Li₂⁵⁺ along a magnetic field of 1.2e9 T

Nuclei of charges 3 and 3 are fixed on the z axis at −0.15 and 0.15, at distances r₁ and r₂ from the electron. In atomic units the nonrelativistic electron has H = ½(p + A)² − 2500 − 3/r₁ − 3/r₂, with A = 2500(−y, x, 0), so B = 5000, and the lowest Landau level is at 0. In the 3D continuum, enclose E, the second level with L_z = −3.

Bounds, including those on constants and percentages, are rounded outwards (lower ones down, upper ones up), as are the least and greatest depths. Gaps and percentages come from the printed numbers.

The Landau level n costs 5000n. Let Vₙ(z) be the attraction's element between levels 0 and n. A unit charge at the origin has V₀ = 50·[(15 − 18ζ² + 12ζ⁴ − 8ζ⁶)g + 30ζ − 16ζ³ + 8ζ⁵]/48, with ζ = 50·|z| and g = √π exp(ζ²) erfc ζ. That peaks at (5/16)√(2500π) ≤ 27.7, where (Vₙ/V₀)² = 1/16, 9/640 and 5/1024 for n = 1, 2, 3, and falls as 1/|z| − 0.0008/|z|³. On n ≥ 1, a computed matrix norm gives 1/r ≤ 0.43n√B, so the attraction uses at most 6·0.43/√5000 ≤ 0.037 of those levels' cost. Completing the square on them puts E between the second levels of the 1D wells V₀ (of all the nuclei) and
  W = V₀ + Y/0.963,  Y = Σ Vₙχₙ over all n ≥ 1.
Freezing z gives χₙ = Vₙ/(5000n), and Schur's test allows the smoothed χₙ = (5000n + ½p_z²)⁻¹Vₙ. The table's Y is summed from unrounded Vₙ.
z | axial attraction | V₀ | V₁ | V₂ | frozen Y | smoothed Y
0 | 40.0 | 38.7 | 0.627 | 0.023 | 7.9e-5 | 8.3e-5
0.15 | ∞ | 93.0 | 20.8 | 9.9 | 0.10 | 0.086
0.16 | 310 | 88.9 | 18.2 | 7.9 | 0.074 | 0.067
0.17 | 159 | 80.4 | 13.3 | 4.8 | 0.038 | 0.038
0.19 | 83.8 | 63.0 | 6.21 | 1.4 | 0.0079 | 0.0089
0.23 | 45.4 | 41.5 | 1.61 | 0.16 | 5.2e-4 | 5.9e-4
0.35 | 21.0 | 20.7 | 0.149 | 0.0031 | 4.4e-6 | 4.6e-6
0.95 | 6.48 | 6.47 | 0.00323 | 4.1e-6 | 2.1e-9 | 2.1e-9

The nodes of u″ = −q²u, q² = 2(depth + ε), count the levels below ε. Take ε = −37.2 with the frozen W's greatest depth in each step, and ε = −23.9 with V₀'s least. Start from u(0) = 0, by symmetry, and carry q and u′/u unrounded.
z | greatest | q | final u′/u | least | q | final u′/u
0 to 0.09 | 54.4 | 5.87 | 10.1 | 38.6 | 5.42 | 10.2
0.09 to 0.12 | 73.3 | 8.50 | 6.00 | 54.2 | 7.78 | 6.37
0.12 to 0.14 | 89.7 | 10.2 | 3.45 | 73.1 | 9.92 | 3.88
0.14 to 0.16 | 93.2 | 10.6 | 1.10 | 88.9 | 11.4 | 1.14
0.16 to 0.18 | 89.1 | 10.2 | −0.987 | 71.2 | 9.73 | −0.757
0.18 to 0.19 | 71.4 | 8.27 | −1.69 | 62.8 | 8.82 | −1.55
0.19 to 0.21 | 63 | 7.18 | −2.83 | 50.1 | 7.24 | −2.69
0.21 to 0.24 | 50.3 | 5.12 | −3.96 | 38.1 | 5.33 | −3.86
0.24 to 0.28 | 38.2 | 1.41 | −4.79 | 28.9 | 3.16 | −5.05
0.28 to 0.35 | 29.1 | 4.02i | −5.48 | 20.6 | 2.57i | −7.06
Beyond 0.35 the depths 20.8 and 0 add a node if u′/u < −5.73 and −6.91. With 0 and 1 nodes in z > 0, −37.2 ≤ E ≤ −23.9.

With fine steps, and χ₁ to χ_N smoothed and used in the trial f(z)(|0⟩ + Σχₙ|n⟩):
N | lower | upper | gap/binding | seconds
0 | −31.148 | −31.128 | 0.064% | 0.6
1 | −31.1467 | −31.1421 | 0.015% | 0.5
3 | −31.1466 | −31.1435 | 0.010% | 0.6
10 | −31.1466 | −31.1436 | 0.0096% | 0.6
40 | −31.1466 | −31.1436 | 0.0096% | 0.6
Relative gaps use the electron's binding energy at the best upper bound, 31.1436, or about 847 eV. The adiabatic approximation, which keeps V₀ alone, has its level between −31.1302 and −31.1280. So the fine steps account for a gap of at most 0.0071%, and that approximation misses between 0.043% and 0.060% of the binding.

The adiabatic state has ⟨V₀⟩ ≈ 52.1 and √⟨z²⟩ ≈ 0.240 (uncertified), and rms distance from the axis √(8/5000) ≈ 0.0400.

At spacing R the nuclei repel with 9/R:
R | E from | to | total from | to
0.075 | −17.020 | −17.017 | 102.980 | 102.983
0.15 | −21.587 | −21.583 | 38.413 | 38.417
0.225 | −27.035 | −27.031 | 12.965 | 12.969
0.3 | −31.147 | −31.143 | −1.147 | −1.143
0.45 | −34.911 | −34.907 | −14.911 | −14.907
0.6 | −35.683 | −35.679 | −20.683 | −20.679
1.2 | −34.403 | −34.399 | −26.903 | −26.899
These points don't bracket a minimum. A lone Li²⁺ with L_z = −3 has its lowest level between −31.895 and −31.892, below every total here.